A moment bootstrap for the Hubbard model on the martini lattice at n = 1

Spin-½ electrons move on an infinite two-dimensional lattice with sites A, B, C and D in each cell. Each cell's bonds, with the far end's cell offset in brackets, are of two types:
  α (spokes): A–B, C–A(1,0), D–A(0,1)
  β (triangles): B–C, B–D, C–D
Each site has three bonds.

  H = −Σ_bonds t T_ij + Σ_sites U d_i,

with T_ij = Σ_σ (c†_iσ c_jσ + h.c.), n_i = n_i↑ + n_i↓ and d_i = n_i↑ n_i↓. Here t = 1 and U = 4. There is n = 1 electron per site, and e is the ground-state energy per site. Which families of operators raise the lower bound on e most?

Bounds on e are rounded outwards (lower ones down, upper ones up). Gaps and percentages come from the rounded bounds.

For any operators O_a, the matrix ⟨O_a† O_b⟩ is positive semidefinite. The expectation values (moments) of a ground state averaged over the symmetries of H obey this. So the least energy of all symmetric moments that do, and that have the given density, is a lower bound, which a sum of squares certifies. Sites are named by position, so B10 is site B of cell (1,0). The equations of motion
  [c↑(A11), H] = −[c↑(C01) + c↑(D10) + c↑(B11)] + 4 n↓(A11) c↑(A11),
  [c↑(B00), H] = −[c↑(A00) + c↑(C00) + c↑(D00)] + 4 n↓(B00) c↑(B00)
suggest which O to try.

Positive density matrices on single bonds, kept throughout, give e ≥ −2.1623. At that optimum the amplitudes g = ⟨c†_i↑ c_j↑⟩ around site A have Σg² = 3 × 0.4744² ≈ 0.675, above Pauli's limit ⟨n↑⟩(1 − ⟨n↑⟩) = 0.500 × 0.500 ≈ 0.250. Operators are taken from windows: those of radius 0 to 2, counted in bonds, around the sites A00 B00 hold 2, 6 and 12 sites. Taking as O every c_i and c†_i in the largest window gives −1.3642. That optimum has Σg² = 3 × 0.259² ≈ 0.201. The site is empty, spin up, spin down or doubly occupied with probabilities 0.036, 0.464, 0.464 and 0.036, for which Cauchy–Schwarz allows 0.464(√0.036 + √0.036)² ≈ 0.067, so no state has these moments. Adding b_iσ = (2n_i,−σ − 1)c_iσ gives −0.9017. With windows of radius 0, 1 and 2 this bound is −2.1623, −0.9461 and −0.9017.

Upper bounds come from trial states. Uncorrelated sites, filled at random so as to minimize just the on-site terms, have energy 0. A Hartree–Fock state in a tripled cell (local spins up to 0.36, hardly any net spin) gives e ≤ −0.6030. Separate strips holding 17/18 of the bonds, in matrix-product states of bond dimension 120, give e ≤ −0.6583. A gap is the distance from a lower bound to −0.6583, relative to the energy 0.6583 gained over the uncorrelated sites.

Each round now tries every remaining family and keeps the best. One-site operators fill the window of radius 2, and the others that of radius 1, which has 6 bonds. Here a pair i, j is a bond; a triple i, j, k is any three connected sites; l is two bonds from i; ñ_i = n_i − 1; S is the spin. Adjoints and all spin components are included. The 4-site ρ is the density matrix of the sites A00 B00 C00 D00. A ground state also has ⟨[H, O]⟩ = 0, which is tried for number-conserving O of low degree whose equation needs no new moments. Trials above a size limit were skipped. Each entry is the rise of the rounded lower bound, in percent of the distance 0.2434 from −0.9017 to the upper bound, and 0 stands for anything under 0.05.
family | new moments at first | round 1 | round 2 | round 3 | round 4 | round 5 | round 6
{n_i, n_i², S_i, c†_i c_j} | 139 | 3.5 | 0 | 0.2 | 0.1 | 0 | 0
{c_i c_i, c_i c_j} | 45 | 0.1 | 0 | 0 | 0 | 0 | 0
ñ_i c_j | 96 | 8.8 | 1.4 | 1.4 | 1.5 | 1.6 | not tried
S_i c_j | 110 | 35.2 | kept | kept | kept | kept | kept
c†_i c_j c_j | 96 | 3.3 | 0.7 | 0.7 | 1.0 | 1.3 | not tried
S_i b_j | 110 | 15.8 | 3.7 | kept | kept | kept | kept
ñ_i b_j | 96 | 6.7 | 0.2 | 0.3 | 0.3 | 0.5 | not tried
c†_i c_j c_k | 402 | 6.7 | 3.0 | 3.6 | 1.9 | kept | kept
c†_i c_l | 24 | 0 | 0 | 0 | 0 | 0 | 0
c_i c_l | 14 | 0 | 0 | 0 | 0 | 0 | 0
S_i c_l | 101 | 2.1 | 1.4 | 2.5 | 1.9 | 1.6 | kept
4-site ρ | 464 | 24.2 | 3.4 | 4.5 | kept | kept | kept
⟨[H, O]⟩ = 0 | 0 | 0 | 0.9 | 0.6 | 1.4 | 1.5 | 1.2
Most of what 4-site ρ offered in round 1 is also supplied by S_i c_j. Most of what S_i b_j offered in round 1 is also supplied by S_i c_j.

In the ladder each row adds to those above it. The last columns are some uncertified means at one optimum. Sums and limits use their unrounded values.
added | moments | largest matrix | seconds for this solve alone | lower bound | gap | d_i on B, C and D | T_ij on α | T_ij on β | S_i·S_j on α | S_i·S_j on β | Σg² | its Cauchy–Schwarz limit
bonds only | 22 | 4 | <0.1 | −2.1623 | 228% | 0.171 | 1.897 | 1.897 | −0.494 | −0.494 | 0.675 | 0.225
c_i | 35 | 12 | <0.1 | −1.3642 | 107% | 0.036 | 1.037 | 0.975 | −0.696 | −0.679 | 0.201 | 0.067
b_i | 70 | 24 | <0.1 | −0.9017 | 37% | 0.094 | 0.915 | 0.836 | −0.439 | −0.476 | 0.157 | 0.174
S_i c_j | 180 | 36 | <0.1 | −0.8160 | 24% | 0.107 | 0.940 | 0.790 | −0.214 | −0.212 | 0.166 | 0.198
S_i b_j | 338 | 48 | 0.2 | −0.8071 | 23% | 0.110 | 0.947 | 0.792 | −0.217 | −0.195 | 0.168 | 0.203
4-site ρ | 755 | 48 | 1 | −0.7961 | 21% | 0.112 | 0.952 | 0.788 | −0.219 | −0.162 | 0.170 | 0.205
c†_i c_j c_k | 1287 | 84 | 3 | −0.7914 | 20% | 0.112 | 0.949 | 0.785 | −0.212 | −0.162 | 0.169 | 0.205
S_i c_l | 1472 | 94 | 5 | −0.7875 | 20% | 0.113 | 0.946 | 0.790 | −0.206 | −0.162 | 0.168 | 0.206
⟨[H, O]⟩ = 0 | 1472 | 94 | 5 | −0.7845 | 19% | 0.116 | 0.955 | 0.796 | −0.202 | −0.160 | 0.171 | 0.208
all the others at once | 2216 | 130 | 9 | −0.7792 | 18% | 0.117 | 0.952 | 0.791 | −0.205 | −0.159 | 0.170 | 0.207
A spin with three neighbours has Σ_j S_i·S_j ≥ −1.25. In the row 'b_i', site A holds a spin with probability 0.774, which allows −0.968, yet the sum is −1.317. The later rows respect this to 0.01 at that site.

From the bound −0.7845 after round 6, leaving out c_i costs 0.0624; b_i costs 0.0478; S_i c_j costs 0.0233; S_i b_j costs 0.0111; 4-site ρ costs 0.0071; c†_i c_j c_k costs 0.0039; S_i c_l costs 0.0032; ⟨[H, O]⟩ = 0 costs 0.0030.

The gap 0.1209 of the best bound splits among the terms of H by the difference of their uncertified means:
term | coefficient per site | mean in the bound | in the best trial state | part of the gap
d_i on A | 1 | 0.17845 | 0.15886 | −0.020
d_i on B, C and D | 3 | 0.11657 | 0.11242 | −0.012
T_ij on α bonds | −0.75 | 0.95249 | 0.77849 | 0.131
T_ij on β bonds | −0.75 | 0.79063 | 0.76075 | 0.022

Result: −0.7792 ≤ e ≤ −0.6583, a gap of 18%. The best mean-field energy found, −0.6030, is too high by 0.0553 to 0.1762.